Building a superpotential for the Debye-screened Cornell potential for bottomonium, one function at a time

In the continuum in three dimensions, H = −0.2∇² + V(r), in GeV and GeV⁻¹, for two quarks of mass 5, with V(r) = −0.5e^(−0.4r)/r + 0.5(1 − e^(−0.4r)). Bound the lowest level E with ℓ = 0 and with ℓ = 1 by factorizing H. Errors are relative to the binding energy below V(∞) = 0.5.

Bounds are rounded outwards (lower ones down, upper ones up). Errors come from the printed numbers, unless stated otherwise.

For ℓ = 0 and any φ(r), let A = d/dr − 1/r + φ. On reduced radial functions H = 0.2A†A + L, where L = V + 0.2(φ′ + 2φ/r − φ²), so E ≥ inf L (Barta), as A†A ≥ 0. If the solution of Au = 0 has a finite norm and energy, it gives the upper bound ⟨L⟩. Maximizing inf L is a convex problem. Of 27 candidate terms, each step adds the one that does best and can be rounded and proved in interval arithmetic, with near ties going to the shorter formula. A few of the others, picked by rank, are compared with it, using unrounded and uncertified optima. The tables give each step's bounds, L at a few radii, and the time to round and prove the lower bound. Errors are measured from the middle of the node count's interval.

1. Alone, a constant leaves an error of 6.3%. Using 1/(5 + r) instead would make it 2.6 times as large, and using e^(−0.2r) instead would make it 2.9 times as large. With φ = 1.4, L = 0.56/r + 0.108 − 0.5e^(−0.4r)/r − 0.5e^(−0.4r) ≥ −0.01, tightest at r ≈ 0.72. Here u = r exp(−1.4r).
2. Adding r e^(−0.2r) removes 95% of the error. That gain would be 90% as large with r e^(−0.04r²), 65% with e^(−0.5r) and under 1% with 1/r. With φ = 1.262 + 0.1935r e^(−0.2r), L = 0.5048/r + 0.1814712 + 0.1161e^(−0.2r) − 0.1054188r e^(−0.2r) − 0.5e^(−0.4r)/r − 0.5e^(−0.4r) − 0.00748845r²e^(−0.4r) ≥ 0.0187, tightest at r ≈ 0.57 and 3.1. Here u = r exp(−1.262r + 4.8375e^(−0.2r) + 0.9675r e^(−0.2r)).
3. Adding r/(25 + r²) removes 93% of the error. That gain would be 94% as large with r e^(−0.5r), 87% with r/√(25 + r²) and under 1% with 1/r. With φ = 1.251 + 0.277r e^(−0.2r) − 1.499r/(25 + r²), L = 0.5004/r + 0.1869998 + 0.1662e^(−0.2r) − 0.1496908r e^(−0.2r) − 0.5e^(−0.4r)/r − 0.5e^(−0.4r) − 0.0153458r²e^(−0.4r) − 0.8994/(25 + r²) + 0.7500996r/(25 + r²) + 0.1660892r²e^(−0.2r)/(25 + r²) + 0.1501998r²/(25 + r²)² ≥ 0.019985, tightest at r ≈ 1.4.
4. Adding r/(4 + r²) removes 87% of the error. That gain would be 99% as large with r/√(4 + r²). With φ = 1.25003 + 0.3033r e^(−0.2r) − 1.873r/(25 + r²) − 0.03092r/(4 + r²), φ′ = 0.06066(5 − r)e^(−0.2r) + 1.873(5 + r)(r − 5)/(25 + r²)² + 0.03092(2 + r)(r − 2)/(4 + r²)² and L ≥ 0.020065, tightest at r ≈ 0.76 and 1.8.

A validated node count gives 0.020077218 < E < 0.020077219.
step | lower | error | upper | error | L(0.1) | L(0.47) | L(0.93) | L(1.6) | L(3) | time
1 | −0.01 | 6.3% | 0.0212 | 0.23% | 0.424 | 0.004 | −0.005 | 0.030 | 0.094 | 5 ms
2 | 0.0187 | 0.29% | 0.0200785 | 0.00027% | 0.0485 | 0.0189 | 0.0195 | 0.0203 | 0.0188 | 20 ms
3 | 0.019985 | 0.019% | 0.02007733 | 0.000023% | 0.02185 | 0.020000 | 0.020027 | 0.020001 | 0.02119 | 40 ms
4 | 0.020065 | 0.0025% | 0.020077241 | 4.7×10⁻⁶% | 0.020083 | 0.020071 | 0.020067 | 0.020067 | 0.020402 | 90 ms

Refitting without one term multiplies the final unrounded error by ∞ (a constant), 81 (r e^(−0.2r)), 34 (r/(25 + r²)) and 8.0 (r/(4 + r²)). At step 4 the dual optimum (uncertified), the lowest-energy distribution that these terms can't rule out, puts probabilities 0.077, 0.593 and 0.330 at r ≈ 0.189, 0.725 and 1.78. Its ⟨r⟩ ≈ 1.03 and ⟨V⟩ ≈ −0.379 compare with the true 1.03 and −0.381.

For ℓ = 1, L = V + 0.2(φ′ + 4φ/r − φ²).

1. Alone, a constant leaves an error of 20%. Using 1/(10 + r) instead would make it 1.3 times as large, and using e^(−0.1r) instead would make it 1.4 times as large. With φ = 0.86, L = 0.688/r + 0.35208 − 0.5e^(−0.4r)/r − 0.5e^(−0.4r) ≥ 0.352, tightest at r ≈ 1.5 and ∞. Here u = r² exp(−0.86r).
2. Adding r e^(−0.2r) removes 96% of the error. That gain would be 98% as large with r/(25 + r²). With φ = 0.68 + 0.1804r e^(−0.2r), L = 0.544/r + 0.40752 + 0.1804e^(−0.2r) − 0.0562848r e^(−0.2r) − 0.5e^(−0.4r)/r − 0.5e^(−0.4r) − 0.006508832r²e^(−0.4r) ≥ 0.37589, tightest at r ≈ 1.5 and 4.8. Here u = r² exp(−0.68r + 4.51e^(−0.2r) + 0.902r e^(−0.2r)).
3. Adding r/(4 + r²) removes 84% of the error. That gain would be 99% as large with r e^(−0.25r²). With φ = 0.64 + 0.186r e^(−0.2r) + 0.1201r/(4 + r²), L = 0.512/r + 0.41808 + 0.186e^(−0.2r) − 0.055056r e^(−0.2r) − 0.5e^(−0.4r)/r − 0.5e^(−0.4r) − 0.0069192r²e^(−0.4r) + 0.1201/(4 + r²) − 0.0307456r/(4 + r²) − 0.00893544r²e^(−0.2r)/(4 + r²) − 0.050924802r²/(4 + r²)² ≥ 0.37665, tightest at r ≈ 1.4.

A validated node count gives 0.37679691 < E < 0.37679692.
step | lower | error | upper | error | L(0.6) | L(1.5) | L(2.5) | L(3.7) | L(6) | time
1 | 0.352 | 20% | 0.3790 | 1.8% | 0.450 | 0.353 | 0.370 | 0.393 | 0.414 | 5 ms
2 | 0.37589 | 0.74% | 0.3768021 | 0.0042% | 0.3936 | 0.37590 | 0.37671 | 0.37639 | 0.37663 | 20 ms
3 | 0.37665 | 0.12% | 0.3767994 | 0.0020% | 0.37798 | 0.37666 | 0.37667 | 0.37670 | 0.37925 | 30 ms

At step 3 the dual optimum (uncertified), the lowest-energy distribution that these terms can't rule out, puts probabilities 0.2738, 0.0329 and 0.6933 at r ≈ 1.211, 1.829 and 3.085. Its ⟨r⟩ ≈ 2.53 and ⟨V⟩ ≈ 0.200 compare with the true 2.61 and 0.200.

These factorizations alone put the excitation energy between 0.35657 and 0.35674.